Magnetization steps of spins 3/2 on a 9-site fragment of the face-centred cubic lattice

All 9 sites have spin s = 3/2. H = Σ J Sᵢ·Sⱼ over 16 bonds:
J = 1 on 1–3, 1–4, 1–6, 1–8, 2–5, 2–7, 2–9, 3–5, 3–7, 3–8, 4–6, 4–8, 5–7, 5–9, 6–8, 7–9
Bound the lowest energy E(S) of each total spin. With M the total Sᶻ, which M are provably the ground state's in H − hM?

Bounds on E(S) are rounded outwards (lower ones down, upper ones up). Gaps, steps and percentages come from the printed numbers.

The polarized state has E(27/2) = 16×2.25 = 36. A magnon Σ uᵢS⁻ᵢ lowers this by ε if εuᵢ = Σⱼ J sⱼ(uᵢ − uⱼ). Here Σⱼ J sⱼ is 6 on {1,3,5,7,8} and 4.5 on {2,4,6,9}, which leads to ε(ε − 9/2)(ε − 6)²(ε − 15/2)²(ε − 9)(ε² − (15/2)ε + 9/2) = 0. The largest ε is 9. With each spin split into 2s spins 1/2, magnons are bosons whose hard cores and SᶻSᶻ repulsion (J > 0) only raise the energy, so E(27/2 − k) ≥ 36 − 9k, and ε is the saturation field. A mode with this ε has u = 2 on {1,5,7,8}, −1 on {2,4,6,9} and −4 on {3}.

For S = 5/2, split H − M into solvable pieces, whose minima add up to a lower bound. S(A) sums the spins on the sites A, and a ⊗ b → c gives the sizes of two spins and of their sum. M′ is a piece's own M:
  S₃·S(1,5,7,8) is least at 3/2 ⊗ 6 → 9/2: −10.5
  0.5 S(1,4,6,8)² − M′ is least at spin 0: 0.5×0 − 1×0 = 0; likewise S(2,5,7,9)²
The pieces' fields total 1 on 1, 2, 4…9; 0 on 3. The field missing on single spins costs at most 1×(3/2) = 1.5. Subtract the squares' s(s+1) terms, 15. The sum is −10.5 − 1.5 − 15 = −27, so at M = S, E(S) ≥ −27 + S.

A moment bound minimizes ⟨H⟩ requiring only ⟨O†O⟩ ≥ 0 for spin polynomials O of a given degree (at degree 3, scalars and vectors on connected sites), and that S² acts as S(S+1) in the moments used. From degree 2 it also uses two facts about a sector's lowest state: ⟨[H, Sᵢ·Sⱼ×Sₖ]⟩ = 0, and ⟨[O, [H, O]]⟩ ≥ 0 for O = Σ c Sᵢ·Sⱼ. At S = 5/2 the sizes are 8 (<0.1 s), 89 (<0.1 s) and 299 (0.2 s) moments. Certified bounds on E(S), with the pieces retuned for each S:
S | multiplets | magnons ≥ | pieces ≥ | degree 1 ≥ | degree 2 ≥ | degree 3 ≥ | trial ≤
25/2 | 8 | 27.000 | 27.000 | 17.506 | 26.915 | 26.999 | 27.000
23/2 | 36 | 18.000 | 18.000 | 10.100 | 18.798 | 18.965 | 18.976
21/2 | 120 | 9.000 | 10.027 | 3.372 | 11.599 | 11.819 | 11.845
19/2 | 321 | 0.000 | 2.486 | −2.712 | 5.204 | 5.447 | 5.483
17/2 | 720 | −9.000 | −3.869 | −8.175 | −0.501 | −0.248 | −0.208
15/2 | 1392 | −18.000 | −9.500 | −13.034 | −5.566 | −5.313 | −5.270
13/2 | 2352 | −27.000 | −14.446 | −17.300 | −10.017 | −9.775 | −9.729
11/2 | 3501 | −36.000 | −18.625 | −20.983 | −13.869 | −13.645 | −13.598
9/2 | 4600 | −45.000 | −21.488 | −24.091 | −17.131 | −16.931 | −16.888
7/2 | 5300 | −54.000 | −23.500 | −26.627 | −19.804 | −19.638 | −19.601
5/2 | 5256 | −63.000 | −24.500 | −28.596 | −21.886 | −21.765 | −21.738
3/2 | 4269 | −72.000 | −25.500 | −30.001 | −23.341 | −23.299 | −23.294
1/2 | 2400 | −81.000 | −25.500 | −29.714 | −23.523 | −23.451 | −23.137

Relative to the spectrum's width, about 36 + 23.294 = 59.294, the worst gaps to the trial energies are 97.6% for magnons (at S = 1/2), 8.5% for pieces (at S = 11/2), 16% for degree 1 (at S = 25/2), 0.65% for degree 2 (at S = 1/2) and 0.53% for degree 3 (at S = 1/2).

M = S is lowest wherever its trial energy − hS is below the lower bound − hS′ of every other spin S′. That proves these steps below saturation:
  M = 3/2 between h = −23.294 + 23.451 = 0.157 and −21.765 + 23.294 = 1.529
  M = 5/2 between h = −21.738 + 23.299 = 1.561 and −19.638 + 21.738 = 2.1
  M = 7/2 between h = −19.601 + 21.765 = 2.164 and −16.931 + 19.601 = 2.67
  M = 9/2 between h = −16.888 + 19.638 = 2.75 and −13.645 + 16.888 = 3.243
  M = 11/2 between h = −13.598 + 16.931 = 3.333 and −9.775 + 13.598 = 3.823
  M = 13/2 between h = −9.729 + 13.645 = 3.916 and −5.313 + 9.729 = 4.416
  M = 15/2 between h = −5.27 + 9.775 = 4.505 and −0.248 + 5.27 = 5.022
  M = 17/2 between h = −0.208 + 5.313 = 5.105 and 5.447 + 0.208 = 5.655
  M = 19/2 between h = 5.483 + 0.248 = 5.731 and 11.819 − 5.483 = 6.336
  M = 21/2 between h = 11.845 − 5.447 = 6.398 and 18.965 − 11.845 = 7.12
  M = 23/2 between h = 18.976 − 11.819 = 7.157 and 27 − 18.976 = 8.024
  M = 25/2 between h = 27 − 18.965 = 8.035 and 36 − 27 = 9
The widest of these, at 1/9 of the full M, spans 15% of the saturation field. The table leaves M = 1/2 undecided.